Cutting a C₁₂H₁₀ hydrocarbon with two hexagons into fragments: lower bounds in the Hubbard model

The molecule is C₁₂H₁₀, with the SMILES C=C1C=CC2=CC=CC(=C)C2=C1. Its 12 carbons, numbered in that order, have one π orbital each, and the 13 bonds are 1–2–…–10, 11–12, 2–12, 5–11 and 9–11. The Hamiltonian is H = −t Σ hᵢⱼ + U Σ nᵢ↑nᵢ↓, where hᵢⱼ = Σσ (c†ᵢσ cⱼσ + h.c.) hops along a bond. Here t = 1 and U = 12, so energies are in units of t.

We bound E₀, the lowest energy of this finite lattice model with 12 π electrons, using interacting pieces of at most six atoms.

Bounds are rounded outwards (lower ones down, upper ones up). Gaps and percentages come from the printed numbers.

From above, the best determinant found, which breaks spin symmetry with |n↑ − n↓| up to 0.99, gives −2.146 and a Lanczos vector of spin 0 over 853,776 determinants gives E₀ ≤ −2.824, with a hopping energy of −5.51. For a lower bound, put xᵢ = nᵢ − 1 and qᵢ = xᵢ²/2. Since Σxᵢ = 0, the on-site terms equal 12Σqᵢ. If H is cut into pieces, E₀ is at least the sum of their lowest eigenvalues, each taken over all electron numbers N and spins S (Anderson's bound).

Start with the hexagons with linking pieces. A linking piece is a bond that those rings miss, with its neighbours if that makes at most six. Each term is shared equally among those of the four pieces that contain it.

piece | how many | N, S | energy ≥
−h₁₂ − (1/2)(h₂₃ + h₂,₁₂) + 12q₁ + 6(q₂ + q₃ + q₁₂) | 1 | 4, 1 | −0.5379
−(1/2)(h₂₃ + h₂,₁₂ + h₅,₁₁) − (h₃₄ + h₄₅ + h₁₁,₁₂) + 6(q₂ + q₃ + q₅ + q₁₂) + 12q₄ + 4q₁₁ | 1 | 6, 0 | −1.5919
−(h₅₆ + h₆₇ + h₇₈) − (1/2)(h₅,₁₁ + h₈₉ + h₉,₁₁) + 6(q₅ + q₈ + q₉) + 12(q₆ + q₇) + 4q₁₁ | 1 | 6, 0 | −1.2811
−(1/2)(h₈₉ + h₉,₁₁) − h₉,₁₀ + 6(q₈ + q₉) + 12q₁₀ + 4q₁₁ | 1 | 4, 1 | −0.5525

So E₀ ≥ −0.5379 − 1.5919 − 1.2811 − 0.5525 = −3.9634. The pieces' ground states disagree: ⟨h₉,₁₁⟩ is 0.37 in {8, 9, 10, 11} but 0.68 in {5, 6, 7, 8, 9, 11} (the trial state has 0.33), and ⟨q₁₂⟩ is 0.006 in {1, 2, 3, 12} but 0.058 in {2, 3, 4, 5, 11, 12} (the trial state has 0.017). Moving a little of a term to the piece where it contributes the higher energy raises the sum.

The next table tunes the shares, then adds a free-electron piece that spans the whole graph (its minimum is −Σ|one-electron levels|), and then lets overlapping pieces trade terms Sᵢ·Sⱼ, xᵢxⱼ and longer hops that cancel in the sum. A piece that lies inside a larger one is dropped.

pieces | how many | atoms in each | equal | tuned | free piece | trades | gap/hopping energy | seconds
bonds | 13 | 2 | −8.628 | −8.408 | −8.389 | −8.389 | 101% | 0.9
stars (an atom and its neighbours) | 10 | 3–4 | −4.610 | −3.388 | −3.388 | −3.355 | 9.6% | 2.3
connected triples | 18 | 3 | −5.203 | −4.166 | −4.166 | −4.114 | 23% | 4.2
hexagons with linking pieces | 4 | 4–6 | −3.964 | −3.398 | −3.398 | −3.329 | 9.2% | 9.0
connected sets of four | 27 | 4 | −4.925 | −3.269 | −3.269 | −3.152 | 6.0% | 20
bonds with all their neighbours | 11 | 4–6 | −4.288 | −3.093 | −3.093 | −3.026 | 3.7% | 14

For the bonds with all their neighbours, the three steps remove 82%, 0% and 5% of the equal shares' gap. The connected sets of four end above the hexagons with linking pieces, although the latter have up to six atoms.

Here is a whole certificate on the bonds with all their neighbours, with the shares from the column “tuned” rounded. A piece's slack is its mean in the trial state less its bound.

piece | copies | N, S | energy ≥ | slack
−0.51h₁₂ − 0.59h₂₃ − 0.31(h₂,₁₂ + h₃₄) + 6.01q₁ + 6.22q₂ + 7.65q₃ − 0.1q₄ + 0.31q₁₂ | 1 | 5, 1/2 | −0.403 | 0.019
−0.49h₁₂ − 0.28(h₂₃ + h₁₁,₁₂) − 0.56h₂,₁₂ + 5.99q₁ + 5.84q₂ + 0.25q₃ − 0.09q₁₁ + 7.12q₁₂ | 1 | 5, 1/2 | −0.374 | 0.022
−0.13h₂₃ − 0.37h₃₄ − 0.19h₄₅ − 0.03q₂ + 3.74q₃ + 4.56q₄ + 0.14q₅ | 1 | 3, 1/2 or 5, 1/2 | −0.176 | 0.019
−0.13h₂,₁₂ − 0.17h₅,₁₁ − 0.16h₉,₁₁ − 0.33h₁₁,₁₂ − 0.03q₂ + 0.18q₅ + 0.14q₉ + 4.02q₁₁ + 3.56q₁₂ | 1 | 5, 1/2 | −0.183 | 0.026
−0.32h₃₄ − 0.54h₄₅ − 0.25h₅₆ − 0.22h₅,₁₁ + 0.36q₃ + 7.11q₄ + 5.33q₅ + 0.63q₆ − 0.03q₁₁ | 1 | 4, 0 or 6, 0 | −0.322 | 0.038
−0.17h₄₅ − 0.39h₅₆ − 0.16h₅,₁₁ − 0.2h₆₇ + 0.31q₄ + 3.9q₅ + 4.76q₆ + 0.1q₇ + 0.08q₁₁ | 1 | 5, 1/2 | −0.222 | 0.030
−0.1h₄₅ − 0.11h₅₆ − 0.27h₅,₁₁ − 0.12h₉,₁₁ − 0.17h₁₁,₁₂ + 0.12q₄ + 2.55q₅ + 0.18q₆ − 0.02q₉ + 3.44q₁₁ + 0.43q₁₂ | 1 | 5, 1/2 or 7, 1/2 | −0.179 | 0.028
−0.25h₅₆ − 0.56h₆₇ − 0.31h₇₈ − 0.07q₅ + 6.18q₆ + 6.6q₇ + 0.47q₈ | 1 | 3, 1/2 or 5, 1/2 | −0.289 | 0.029
−0.18h₅,₁₁ − 0.21h₈₉ − 0.38h₉,₁₀ − 0.39h₉,₁₁ − 0.22h₁₁,₁₂ − 0.03q₅ + 0.12q₈ + 4.55q₉ + 4.62q₁₀ + 4.61q₁₁ + 0.58q₁₂ | 1 | 6, 0 | −0.317 | 0.026
−0.24h₆₇ − 0.39h₇₈ − 0.14h₈₉ + 0.25q₆ + 5.13q₇ + 3.92q₈ − 0.04q₉ | 1 | 3, 1/2 or 5, 1/2 | −0.197 | 0.021
−0.3h₇₈ − 0.65h₈₉ − 0.62h₉,₁₀ − 0.33h₉,₁₁ + 0.17q₇ + 7.49q₈ + 7.37q₉ + 7.38q₁₀ − 0.03q₁₁ | 1 | 5, 1/2 | −0.443 | 0.022

So E₀ ≥ −0.403 − 0.374 − 0.176 − 0.183 − 0.322 − 0.222 − 0.179 − 0.289 − 0.317 − 0.197 − 0.443 = −3.105. The slacks add up to 0.280, which is this certificate's gap up to rounding, and 14% of that lies in the piece on {3, 4, 5, 6, 11}. The best entry in the table of all the cuts gives −3.026 ≤ E₀ ≤ −2.824.